Is there a bond in the 6hπ state of OH⁸⁺?

An electron in ℝ³ has H = −½Δ − 8/r_A − 1/r_B in atomic units, with A and B fixed R apart. In ξ = (r_A+r_B)/R and η = (r_B−r_A)/R, the level that becomes 6h in the united atom, 6hπ, has axial angular momentum m = 1, no node in ξ and 4 nodes in η. With its energy E(R), does W = E + 8/R have a well, or dip under its limit at infinite R?

Bounds are rounded outwards (lower ones down, upper ones up), with distances after "good to" rounded up. The percentage and the limit on t come from the printed numbers, and are rounded down.

2pπ, 3dπ, 4fπ, 5gπ and 6hπ never cross, so at large R they end at −8 (n = 2 on A), −32/9 (n = 3 on A), −2 (n = 4 on A), −32/25 (n = 5 on A) and −8/9 (n = 6 on A), 6hπ with parabolic numbers n₁ = 0, n₂ = 4. There W ≈ −8/9 + 7/R − 9/(2R²) − 549/(32R³) (uncertified), which repels at long range through the charges 1 and 7 of the fragments.

With E = −2p²/R², 2r_Ar_B(H−E) is the sum of X = −∂(ξ²−1)∂ + 1/(ξ²−1) + p²(ξ²−1) − 9Rξ on ξ > 1 and Y = −∂(1−η²)∂ + 1/(1−η²) + p²(1−η²) − 7Rη on |η| < 1. X's lowest eigenvalue α and Y's fifth β grow with p and cancel at the level, so 6hπ lies above a trial energy exactly when α + β > 0 there. On Laguerre and Legendre series, X and Y are diagonal plus a sum of squares. Dropping the squares beyond a cut gives exact floors under α and β, and zeroing the coefficients beyond it gives ceilings. At R = 6.8, cuts at N Laguerre and L Legendre terms give:
N | L | W ≥ | W ≤ | above −8/9?
2 | 6 | −1.087 | 0.256 | undecided
2 | 8 | −0.464 | 0.073 | yes
2 | 10 | −0.089 | 0.015 | yes
3 | 12 | −0.003 | 0.001 | yes

By the virial theorem the product RE falls as R grows, with slope −⟨−½Δ⟩. So a floor under E at R keeps W ≥ −8/9 inwards as far as (RE + 8)/(−8/9). From R = 60:
E(60) ≥ −0.907, so RW ≥ 60×(−0.907) + 8 = −46.42, good to 52.3.
E(52.3) ≥ −0.91, so RW ≥ 52.3×(−0.91) + 8 = −39.593, good to 44.6.
E(44.6) ≥ −0.914, so RW ≥ 44.6×(−0.914) + 8 = −32.7644, good to 36.9.
E(36.9) ≥ −0.92, so RW ≥ 36.9×(−0.92) + 8 = −25.948, good to 29.2.
E(29.2) ≥ −0.93, so RW ≥ 29.2×(−0.93) + 8 = −19.156, good to 21.6.
E(21.6) ≥ −0.947, so RW ≥ 21.6×(−0.947) + 8 = −12.4552, good to 14.1.
E(14.1) ≥ −0.991, so RW ≥ 14.1×(−0.991) + 8 = −5.9731, good to 6.8.
E(6.8) ≥ −1.18, so RW ≥ 6.8×(−1.18) + 8 = −0.024, good to 0.1.
E(2) ≥ −1.15, so RW ≥ 2×(−1.15) + 8 = 5.7, which isn't negative.
These 9 steps (0.1 s) prove W ≥ −8/9 for all R ≤ 60. They exclude neither a well above −8/9 nor one beyond 60. The 7/R alone would allow steps of 7/(8/9) ≈ 7.88; the first is 7.7, and the shortest but the last 6.7.

At R = 6.8, E ≤ −1.1763 lies at least 0.287 under −8/9, which is at least 24.3% of the repulsion 8/6.8. Multiplying both charges by t and dividing R by t multiplies E by t² and the repulsion by t³, so 6hπ would dip under its limit for t < 0.243.